Cutting a C₁₄H₁₂ hydrocarbon with two hexagons into fragments: lower bounds in the Hubbard model

The molecule is C₁₄H₁₂, with the SMILES C=Cc1ccccc1-c1ccccc1. Its 14 carbons, numbered in that order, have one π orbital each, and the 15 bonds are 1–2–…–14, 3–8 and 9–14. The Hamiltonian is H = −t Σ hᵢⱼ + U Σ nᵢ↑nᵢ↓, where hᵢⱼ = Σσ (c†ᵢσ cⱼσ + h.c.) hops along a bond. Here t = 1 and U = 3, so energies are in units of t.

We bound E₀, the lowest energy of this finite lattice model with 14 π electrons, using interacting pieces of at most six atoms.

Bounds are rounded outwards (lower ones down, upper ones up), unless marked “about”. Gaps and percentages come from the printed numbers.

From above, the best determinant found, which breaks spin symmetry with |n↑ − n↓| up to 0.77, gives −8.856 and a matrix-product state of bond dimension 200 gives E₀ ≤ −10.527, with a hopping energy of −16.6. For a lower bound, put xᵢ = nᵢ − 1 and qᵢ = xᵢ²/2. Since Σxᵢ = 0, the on-site terms equal 3Σqᵢ. If H is cut into pieces, E₀ is at least the sum of their lowest eigenvalues, each taken over all electron numbers N and spins S (Anderson's bound).

Start with the bonds. Each term is shared equally among those of the 15 pieces that contain it. Like pieces share a row.

piece | how many | N, S | energy ≥
−h₁₂ + 3q₁ + (3/2)q₂ | 1 | 2, 0 | −1.1697
−h₂₃ + (3/2)q₂ + q₃ | 5 | 2, 0 | −1.4704
−h₃₈ + q₃ + q₈ | 2 | 2, 0 | −1.5616
−h₄₅ + (3/2)(q₄ + q₅) | 7 | 2, 0 | −1.3861

So E₀ ≥ −1.1697 − 5×1.4704 − 2×1.5616 − 7×1.3861 = −21.3476. The pieces' ground states disagree: ⟨q₂⟩ is 0.127 in {1, 2} but 0.175 in {2, 3} (the symmetry-averaged trial state has 0.128). Moving a little of a term to the piece where it contributes the higher energy raises the sum.

The next table tunes the shares, then adds a free-electron piece that spans the whole graph (its minimum is −Σ|one-electron levels|), and then lets overlapping pieces trade terms Sᵢ·Sⱼ, xᵢxⱼ and longer hops that cancel in the sum. A piece that lies inside a larger one is dropped. A linking piece is a bond that those rings miss, with its neighbours if that makes at most six.

pieces | how many | atoms in each | equal | tuned | free piece | trades | gap/hopping energy | seconds
bonds | 15 | 2 | −21.35 | −21.29 | −15.97 | −15.97 | 33% | 2.2
stars (an atom and its neighbours) | 13 | 3–4 | −13.37 | −12.14 | −12.14 | −12.07 | 9.3% | 3.9
connected triples | 19 | 3 | −14.36 | −13.22 | −12.81 | −12.77 | 14% | 5.1
hexagons with linking pieces | 4 | 5–6 | −11.82 | −11.18 | −11.18 | −11.08 | 3.3% | 17
connected sets of four | 28 | 4 | −14.49 | −11.84 | −11.84 | −11.41 | 5.3% | 20
bonds with all their neighbours | 14 | 4–6 | −13.39 | −11.71 | −11.71 | −11.22 | 4.2% | 30

For the hexagons with linking pieces, the three steps remove 49%, 0% and 8% of the equal shares' gap. Without the free piece, the tuned bonds do worse than simply dropping U, which gives about −18.82.

Here is a whole certificate on the hexagons with linking pieces, with the shares from the column “trades” rounded. One piece is left with no terms. A piece's slack is its mean in the trial state less its bound.

piece | copies | N, S | energy ≥ | slack
−(h₁₂ + h₂₃) − 0.5(h₃₄ + h₃₈) + 3(q₁ + q₂) + 2.8q₃ + 0.6q₄ + 0.3q₈ + 0.2(x₃x₄ + x₃x₈) + 0.1(S₃·S₄ + S₃·S₈) + 0.5S₄·S₈ | 1 | 5, 1/2 | −2.194 | 0.129
−0.5(h₃₄ + h₇₈) − (h₄₅ + h₅₆ + h₆₇) + 0.1(q₃ + q₈) + 2.4q₄ + 3(q₅ + q₆) + 2.8q₇ − 0.2(x₃x₄ + x₃x₈) + 0.1x₃x₇ − 0.1x₇x₈ − 0.1(S₃·S₄ + S₃·S₇) − 0.3(S₃·S₈ + S₇·S₈) − 0.5S₄·S₈ | 1 | 6, 0 | −2.867 | 0.077
−0.5(h₃₈ + h₇₈) − h₈₉ − 0.6(h₉,₁₀ + h₉,₁₄) + 0.1q₃ + 0.2q₇ + 2.6(q₈ + q₉) + 0.3(q₁₀ + q₁₄) − 0.1(x₃x₇ + x₁₀x₁₄) + 0.1(x₇x₈ + x₉x₁₀ + x₉x₁₄) + 0.1S₃·S₇ + 0.2S₃·S₈ + 0.3(S₇·S₈ + S₉·S₁₀ + S₉·S₁₄) + 0.4S₁₀·S₁₄ | 1 | 6, 0 | −2.663 | 0.282
−0.4(h₉,₁₀ + h₉,₁₄) − (h₁₀,₁₁ + h₁₁,₁₂ + h₁₂,₁₃ + h₁₃,₁₄) + 0.4q₉ + 2.7(q₁₀ + q₁₄) + 3(q₁₁ + q₁₂ + q₁₃) − 0.1(x₉x₁₀ + x₉x₁₄) + 0.1x₁₀x₁₄ − 0.3(S₉·S₁₀ + S₉·S₁₄) − 0.4S₁₀·S₁₄ | 1 | 6, 0 | −3.382 | 0.091

So E₀ ≥ −2.194 − 2.867 − 2.663 − 3.382 = −11.106. The slacks add up to 0.579, which is this certificate's gap, and 49% of that lies in the piece on {3, 7, 8, 9, 10, 14}. The best entry in the table of all the cuts gives −11.08 ≤ E₀ ≤ −10.527.